Closed-walk bounds for the Γ-matrix Kitaev model on a 1/2-depleted body-centred cubic lattice

Spins 3/2, each with five anticommuting Hermitian matrices Γ that square to 1, sit on an infinite body-centred cubic lattice with 1/2 of its sites removed. Its 3D cell has four sites (A1 to A4), and A2(−1,0,0) is A2 shifted by (−1,0,0) cells. Each cell's eight bonds are equivalent, with K = 1: A1–A2, A1–A2(−1,0,0), A1–A4, A1–A4(−1,−1,−1), A2–A3, A2–A3(0,−1,0), A3–A4, A3–A4(0,0,−1).
A site uses a different Γ for each of its bonds in H = Σ K ΓᵢΓⱼ. Bound the ground-state energy per site, e, without assuming a flux sector.

Bounds are rounded outwards (lower ones down, upper ones up). Gaps come from the printed bounds.

Kitaev's mapping turns H into free Majorana fermions with conserved bond signs uᵢⱼ = −uⱼᵢ = ±1. For the best signs, e = −⟨|ε|⟩/2, averaged over the eigenvalues ε of Mᵢⱼ = iKuᵢⱼ. Row sums show |ε| ≤ 4. The moments μₙ = ⟨εⁿ⟩ count closed walks, and odd loops cancel against their reverses. Let w₁ be the mean product of iu around these loops, from −1 (π flux) to 1:
w₁: A1–A2–A3–A4, two squares a cell
With ΣK² = 4 at A1,
  μ₂ = 4
  μ₄ = 28 + 4w₁
  μ₆ = 232 + 72w₁
  μ₈ = 2096 + 1008w₁ + 96v
where −1 ≤ v ≤ 1 averages the 20 further loops a cell that 8 steps can trace.

Cauchy–Schwarz gives e ≥ −√μ₂/2 ≥ −1.0000. An even polynomial that touches t = |ε| from above at 3/2 and 5/2 uses more:
  17775 + 15244t² − 1328t⁴ + 64t⁶ − 30720t = (2t − 3)²(2t − 5)²(79 + 32t + 4t²) ≥ 0.
Averaging gives 30720⟨|ε|⟩ ≤ 56415 − 704w₁, which is at most 57119, at w₁ = −1. So e ≥ −57119/61440 > −0.9297.

For a trial sector, take u = 1 along each bond as listed, but −1 on A1–A2 and A2–A3, repeated by (1,1,0), (1,0,1) and (0,1,1). Then w₁ = −1, and this sector has μ₄ = 24 and μ₆ = 160. Hölder's inequality gives e ≤ −√(μ₂³/μ₄)/2 ≤ −0.8164, and polynomials under |ε| of degree 8, 12 and 32 give −0.8705, −0.8851 and −0.8977. An uncertified band sum is −0.9003.

Any even polynomial above |ε| on [0, 4] bounds e from below once every loop is given its worst flux. A linear program picks one of each degree, and Sturm's theorem checks it. An entry keeps the bound of an earlier polynomial, of the same or a lower degree, where that is higher. The last two columns describe the uncertified optimum, and like the gap they use the loop relations.
degree | loop types | e ≥ | with loop relations | relative gap to −0.8977 | touches at t | w₁
2 | 0 | −1.0000 | −1.0000 | 11% | 2.0 | –
4 | 1 | −0.9701 | −0.9701 | 8.1% | 1.8, 4.0 | −1
6 | 1 | −0.9239 | −0.9239 | 2.9% | 1.1, 2.6 | −1
8 | 5 | −0.9239 | −0.9206 | 2.6% | 1.0, 2.6, 4.0 | −1
10 | 12 | −0.9239 | −0.9122 | 1.6% | 0.8, 2.3, 2.9 | −0.95
12 | 53 | −0.9239 | −0.9102 | 1.4% | 0.8, 2.1, 2.8, 4.0 | −0.91
14 | 210 | −0.9239 | −0.9090 | 1.3% | 0.8, 2.0, 2.7, 3.1 | −0.81
The 9424 loop relations at degree 14 are among the linear inequalities that follow when two loops' signs fix that of a third.

The best lower bound is the table's entry for degree 14 with loop relations, from a separate polynomial that isn't printed. So −0.9090 ≤ e ≤ −0.8977. At degree 14 with the loop relations, w₁ ≥ −0.06 would force e ≥ −0.8976, so over 53% of those squares have π flux.